A lower bound on the ¹S energy of I⁴⁵⁺ from three moments of the distance between electrons

In I⁴⁵⁺, N = 8 electrons move around a fixed nucleus of charge Z = 53. In atomic units their nonrelativistic Hamiltonian is H = Σ h_i + Σ 1/r_ij, with h = −½∇² − Z/r and the second sum over the 28 pairs. We bound E, the lowest energy with total spin S = 0, orbital angular momentum L = 0 and even parity, in the continuum and not just in a basis set. H conserves those and the z components of S and L, so we fix them all. States and levels of H always mean those of this sector. Working is shown rounded, but the final bounds have been verified in interval arithmetic from the exact integrals. Bounds on E are rounded outwards, and the windows between them come from the printed numbers. Some other working uses unrounded values, so its last digits may not match, and a number printed as zero may only be small.

Shells and pairs
The levels of h are −Z²/2n², which is −1404.5 for the K shell (1s) and −351.125 for the L shell (2s and 2p). Call everything orthogonal to them external, or X. There h ≥ −Z²/18 = −156.1. The lowest occupation of the shells is K²L⁶, with a one-electron energy of −(7/4)Z² = −4915.75. It has two ¹S terms, from the configurations A = 1s² 2s² 2p⁴ and B = 1s² 2p⁶.

The mean of any function of r₁₂ in a pair state is a combination of the direct and exchange radial integrals F^k and G^k of its k-th Legendre component. For Z = 1 these are:
integral | r₁₂ | 1/r₁₂ | 1/r₁₂²
F⁰(1s,1s) | 35/16 | 5/8 | 2/3
F⁰(1s,2s) | 1007/162 | 17/81 | 0.09007
G⁰(1s,2s) | −896/19683 | 16/729 | 512/10935
F⁰(1s,2p) | 2549/486 | 59/243 | 0.08833
G¹(1s,2p) | −896/2187 | 112/2187 | 256/3645
F⁰(2s,2s) | 2167/256 | 77/512 | 4/105
F⁰(2s,2p) | 2001/256 | 83/512 | 17/420
G¹(2s,2p) | −837/256 | 45/512 | 3/56
F⁰(2p,2p) | 1815/256 | 93/512 | 11/210
F²(2p,2p) | −165/256 | 45/512 | 2/21

They scale as 1/Z, Z and Z². Here are the pair states at Z = 53, with the mean number of pairs that the ¹S terms have in each.
pair | number in A | number in B | integrals | ⟨r₁₂⟩ | ⟨1/r₁₂⟩ | ⟨1/r₁₂²⟩
1s² ¹S | 1 | 1 | F⁰ | 0.04127 | 33.12 | 1873
1s2s ¹S | 1 | 0 | F⁰ + G⁰ | 0.1164 | 12.29 | 384.5
1s2s ³S | 3 | 0 | F⁰ − G⁰ | 0.1181 | 9.960 | 121.5
1s2p ¹P° | 2 | 3 | F⁰ + (1/3)G¹ | 0.09638 | 13.77 | 313.9
1s2p ³P° | 6 | 9 | F⁰ − (1/3)G¹ | 0.1015 | 11.96 | 182.4
2s² ¹S | 1 | 0 | F⁰ | 0.1597 | 7.971 | 107.0
2s2p ¹P° | 2 | 0 | F⁰ + (1/3)G¹ | 0.1269 | 10.14 | 163.9
2s2p ³P° | 6 | 0 | F⁰ − (1/3)G¹ | 0.1680 | 7.039 | 63.54
2p² ¹S | 4/3 | 1 | F⁰ + (2/5)F² | 0.1289 | 11.49 | 254.1
2p² ³P | 3 | 9 | F⁰ − (1/5)F² | 0.1362 | 8.695 | 93.63
2p² ¹D | 5/3 | 5 | F⁰ + (1/25)F² | 0.1333 | 9.813 | 157.8
The pairs 2s² ¹S and 2p² ¹S have the same symmetry. The element between them, −G¹(2s,2p)/√3, is 0.03562 for r₁₂, −2.689 for 1/r₁₂ and −86.88 for 1/r₁₂². That is all that connects A and B.

The upper bound
Summed over the pairs, the repulsion is 33.12 + 12.29 + 3·9.960 + 2·13.77 + 6·11.96 + 7.971 + 2·10.14 + 6·7.039 + (4/3)·11.49 + 3·8.695 + (5/3)·9.813 = 302.9 in A, likewise 320.9 in B, and −2.7 between them. The lower eigenvalue of that matrix is 302.5, so the hydrogenic state has the energy −4613.3. With Z − q in place of Z in its orbitals, it has −(7/4)(Z² − q²) + 5.707(Z − q). That is least at q = 1.63, and gives E ≤ −4617.9. Hydrogenic orbitals with the separate charges 52.6 for 1s, 51.1 for 2s and 49.7 for 2p, made orthogonal in order of n, give E ≤ −4620.1 from A alone.

A first lower bound
Bazley's inequality says that 1/r₁₂ ≥ Π(Π r₁₂ Π)⁻¹Π for any projector Π on pair states. For each pair we may choose Π according to where the other electrons are, since that commutes with everything that acts on the pair. Take Π to project on the KK, KL or LL pair states, whichever makes the number of K electrons 2. The resulting Hamiltonian conserves the occupation of the shells. With two K electrons, each pair within the K and L shells keeps a repulsion of 1/⟨r₁₂⟩. The exception is 2s² ¹S with 2p² ¹S, whose 2 × 2 matrix has to be inverted. That gives them 6.672 and 8.267, with −1.844 between them. All other pairs keep nothing.

In K²L⁶ the repulsion kept is 24.23 + 8.589 + 3·8.464 + 2·10.38 + 6·9.849 + 6.672 + 2·7.879 + 6·5.951 + (4/3)·8.267 + 3·7.342 + (5/3)·7.503 = 241.7 in A, likewise 255.9 in B, and −1.8 between them. The lower eigenvalue of that matrix is 241.5, which gives an energy of −4674.2. In K²L⁵X, the K and L electrons must have spin 1/2. Of such terms, 1s² 2s² 2p³ ²D° keeps the least repulsion, 24.23 + 8.589 + 3·8.464 + (3/2)·10.38 + (9/2)·9.849 + 6.672 + (3/2)·7.879 + (9/2)·5.951 + (3/2)·7.342 + (3/2)·7.503 = 185.6. In the same way, each other occupation that occurs in the sector has a floor under its energy.
occupation | one-electron energy ≥ | lowest term | repulsion kept | floor
K²L⁵X | −4720.7 | 1s² 2s² 2p³ ²D° | 185.6 | −4535.1
K²L⁴X² | −4525.6 | 1s² 2s² 2p² with 1s² 2p⁴ ³P | 137.8 | −4387.8
KL⁷ | −3862.4 | – | 0 | −3862.4
KL⁶X | −3667.3 | – | 0 | −3667.3
KL⁵X² | −3472.2 | – | 0 | −3472.2
L⁸ | −2809.0 | – | 0 | −2809.0
L⁷X | −2613.9 | – | 0 | −2613.9
L⁶X² | −2418.9 | – | 0 | −2418.9
Of the remaining occupations that symmetry doesn't rule out, K²L³X³ has the lowest floor, −4233.1.
Every floor is higher, so E ≥ −4674.3.

Spending the spare energy
The other occupations have energy to spare, and we can trade it for more repulsion in the lowest one. Write V = 1/r₁₂, W = Π(Π r₁₂ Π)⁻¹Π and Q = 1 − Π. Bazley's inequality loses Δ = ΠVΠ − W. For any operator Y, expanding (1 − r₁₂Y)†V(1 − r₁₂Y) ≥ 0 gives V ≥ Y + Y† − Y†r₁₂Y. With Y = (1 − τ)W + τVΠ, that is V ≥ ΠVΠ − (1 − τ)²Δ + τ(QVΠ + ΠVQ). The last term takes the pair out of Π, and we remove it by completing a square with any κ > 0:
V ≥ ΠVΠ − (1 − τ)²Δ − τ²σ²/κ − κQ, where σ² = ΠV²Π − (ΠVΠ)².
The best τ is Δκ/(Δκ + σ²), which recovers τΔ. In return, a pair that is outside Π now attracts with strength κ. We use this only where the other electrons' shells are those of K²L⁶ less a pair in Π, with its own κ and τ for KK, KL and LL pairs, and keep Bazley's inequality elsewhere.

For example, 1s2p ³P° has Δ = 11.96 − 1/0.1015 = 2.11 and σ² = 182.4 − 11.96² = 39.2. For small κ a class of pairs recovers about κΔ²/σ². Summed over the pairs:
pairs | Δ | σ² | Δ²/σ² in A
KK | 8.90 | 775 | 0.10
KL | 27.7 in A, 29.2 in B | 784 in A, 726 in B | 0.98
LL | 24.6 in A, 27.0 in B, −0.846 between | 552 in A, 585 in B, −34.5 between | 1.1

Each other occupation pays for every pair whose removal leaves the same shells as removing a pair from K²L⁶. Its spare energy, the height of its floor above −4674.2, has to cover both that payment and the gain in the bound.
occupation | spare energy | payment
K²L⁵X | 139.2 | 2κ_KL + 5κ_LL
K²L⁴X² | 286.4 | κ_LL
KL⁷ | 811.9 | 7κ_KK + 21κ_KL
KL⁶X | 1007 | κ_KK + 6κ_KL
KL⁵X² | 1202 | κ_KL
L⁸ | 1865 | 28κ_KK
L⁷X | 2060 | 7κ_KK
L⁶X² | 2255 | κ_KK

The occupation with the least to spare for each payment is K²L⁵X. A unit of its spare energy buys at first 0.98/2 = 0.49 from KL pairs or 1.1/5 = 0.22 from LL pairs. It pays nothing for KK pairs, so only the other occupations limit κ_KK. We optimize the prices in several forms, to two digits, and note which occupation has the least left over.
form | κ_KK | κ_KL | κ_LL | least left over | gain
all equal | 16 | 16 | 16 | K²L⁵X | 21.6
only KK pairs | 66 | 0 | 0 | L⁸ | 3.8
only KK and KL pairs | 17 | 32 | 0 | KL⁷ | 16.2
only KK and LL pairs | 66 | 0 | 24 | L⁸ | 16.5
all free | 45 | 22 | 14 | K²L⁵X | 24.6

The proof
KK pairs: σ²/κ is 775/45 = 17.2, so take τ = 0.34 ≈ 8.90/(8.90 + 17.2). The loss is 0.66²·8.90 + 0.34²·17.2 = 5.87.
KL pairs: σ²/κ is 784/22 = 35.6, so take τ = 0.44 ≈ 27.7/(27.7 + 35.6). The loss is 0.56²·27.7 + 0.44²·35.6 = 15.6 in A, 15.6 in B.
LL pairs: σ²/κ is 552/14 = 39.4, so take τ = 0.38 ≈ 24.6/(24.6 + 39.4). The loss is 0.62²·24.6 + 0.38²·39.4 = 15.1 in A, 16.4 in B, −0.681 between.
So K²L⁶ keeps a repulsion of 266.3 in A, 283.1 in B and −2.0 between them, with the lower eigenvalue 266.1, for an energy of −4649.7. After paying, the lowest other floors are −4535.1 − 2·22 − 5·14 = −4649.1 for K²L⁵X, −3862.4 − 7·45 − 21·22 = −4639.4 for KL⁷ and −4387.8 − 14 = −4401.8 for K²L⁴X².

Result
−4649.7 ≤ E ≤ −4620.1. The window of 29.6 is 9.8% of the hydrogenic state's repulsion, where Bazley's inequality alone left 54.2.